Slicing a valley into transverse oscillators

(a) A particle in two dimensions has H = −∇² + V with V = x⁴/2 + x³ + 64(y − x/2)² (ħ²/2m = 1). E₀ is its lowest energy. Bound E₀ from below by solving for y at fixed x, and from above by a trial state.
(b) As in (a), with V = x⁴ + x³ + 64(y − x/2)².
(c) As in (a), with V = 4x⁴ + x³ + 64(y − x/2)².

Bounds are rounded outwards (lower ones down, upper ones up). Gaps and percentages come from the rounded numbers as printed.

(a) At fixed x the y oscillator has energy at least 8. So E₀ is at least the lowest level of a particle on the line, for which now V = x⁴/2 + x³ + 8. For real W(x), integrating ‖ψ′ + Wψ‖² by parts gives H = A†A + U, with A = d/dx + W and U = V + W′ − W². As A†A ≥ 0, E₀ ≥ inf U, and a number lies under U if the difference can be written with no negative term.

With W = ax², U = (1/2 − a²)x⁴ + x³ + 2ax + 8, and inf U is largest near a = −0.246. For W = −x²/4,
  W′ = −x/2 and W² = x⁴/16
  U = 7x⁴/16 + x³ − x/2 + 8
  U − 15/2 = 7x⁴/16 + x³ − x/2 + 1/2 = (7/16)(x² + 8x/7 − 3/4)² + (19/224)(x + 28/19)² + 339/4864 ≥ 0
so E₀ ≥ 15/2 = 7.5.

With W = bx² + a, U = (1/2 − b²)x⁴ + x³ − 2abx² + 2bx + 8 − a², and inf U is largest near a = 0.233 and b = −0.268. For W = 1/4 − x²/4,
  W′ = −x/2 and W² = x⁴/16 − x²/8 + 1/16
  U = 7x⁴/16 + x³ + x²/8 − x/2 + 127/16
  U − 499/64 = 7x⁴/16 + x³ + x²/8 − x/2 + 9/64 = (x + 3/2)²[(7/16)(x − 5/14)² + 1/672] + (1/48)(x + 3/4)² ≥ 0
so E₀ ≥ 499/64 > 7.79.

Upper bound, in the plane. Under ψ², let x and y − κx/2 be independent Gaussians with variances α and β, and means x₀ and 0. The Gaussian has ⟨H⟩ = 1/(4α) + 1/(4β) + κ²/(16β) + x₀⁴/2 + x₀³ + 3x₀²α + 3x₀α + 3α²/2 + 64β + (1 − κ)²(16x₀² + 16α), and α = 1/2, β = 1/15, κ = 11/12 and x₀ = −3/4 give E₀ ≤ 1/2 + 15/4 + 605/768 − 87/512 + 64/15 + 17/144 < 9.26.

So 7.79 ≤ E₀ ≤ 9.26, a gap of 15% of the zero-point energy (9.97). Numerically (uncertified) E₀ ≈ 9.122. On the same scale the lower bounds 7.50 and 7.79 miss it by 16% and 13%, and the upper by 1.4%. The problem on the line has its level near 8.270, so slicing causes 64% of the best lower bound's miss.

(b) At fixed x the y oscillator has energy at least 8. So E₀ is at least the lowest level of a particle on the line, for which now V = x⁴ + x³ + 8.

With W = ax, U = x⁴ + x³ − a²x² + a + 8, and inf U is largest near a = 0.579. For W = x/2,
  W′ = 1/2 and W² = x²/4
  U = x⁴ + x³ − x²/4 + 17/2
  U − 41/5 = x⁴ + x³ − x²/4 + 3/10 = (x² + x/2 − 1/3)² + (1/6)(x + 1)² + 1/45 ≥ 0
so E₀ ≥ 41/5 = 8.2.

With W = bx + a, U = x⁴ + x³ − b²x² − 2abx − a² + b + 8, and inf U is largest near a = 0.291 and b = 0.880. For W = x + 1/4,
  W′ = 1 and W² = x² + x/2 + 1/16
  U = x⁴ + x³ − x² − x/2 + 143/16
  U − 42/5 = x⁴ + x³ − x² − x/2 + 43/80 = (x² + x/2 − 2/3)² + (1/12)(x + 1)² + 7/720 ≥ 0
so E₀ ≥ 42/5 = 8.4.

Upper bound, in the plane. The Gaussian has ⟨H⟩ = 1/(4α) + 1/(4β) + κ²/(16β) + x₀⁴ + x₀³ + 6x₀²α + 3x₀α + 3α² + 64β + (1 − κ)²(16x₀² + 16α), and α = 3/8, β = 11/160, κ = 7/8 and x₀ = −1/4 give E₀ ≤ 2/3 + 40/11 + 245/352 + 69/256 + 22/5 + 7/64 < 9.78.

So 8.40 ≤ E₀ ≤ 9.78, a gap of 14% of the zero-point energy (9.84). Numerically (uncertified) E₀ ≈ 9.730. On the same scale the lower bounds 8.20 and 8.40 miss it by 16% and 14%, and the upper by 0.51%. The problem on the line has its level near 8.905, so slicing causes 62% of the best lower bound's miss.

(c) At fixed x the y oscillator has energy at least 8. So E₀ is at least the lowest level of a particle on the line, for which now V = 4x⁴ + x³ + 8.

With W = ax, U = 4x⁴ + x³ − a²x² + a + 8, and inf U is largest near a = 1.40. For W = x,
  W′ = 1 and W² = x²
  U = 4x⁴ + x³ − x² + 9
  U − 53/6 = 4x⁴ + x³ − x² + 1/6 = 4(x² + x/8 − 1/6)² + (1/8)(x + 2/3)² + 7x²/48 ≥ 0
so E₀ ≥ 53/6 > 8.83.

Upper bound, in the plane. The Gaussian has ⟨H⟩ = 1/(4α) + 1/(4β) + κ²/(16β) + 4x₀⁴ + x₀³ + 24x₀²α + 3x₀α + 12α² + 64β + (1 − κ)²(16x₀² + 16α), and α = 5/24, β = 1/15, κ = 3/4 and x₀ = −1/20 give E₀ ≤ 6/5 + 15/4 + 135/256 + 30119/60000 + 64/15 + 253/1200 < 10.46.

So 8.83 ≤ E₀ ≤ 10.46, a gap of 16% of the zero-point energy (10.4). Numerically (uncertified) E₀ ≈ 10.419. On the same scale the lower bound misses it by 15%, and the upper by 0.39%. The problem on the line has its level near 9.662, so slicing causes 48% of the best lower bound's miss.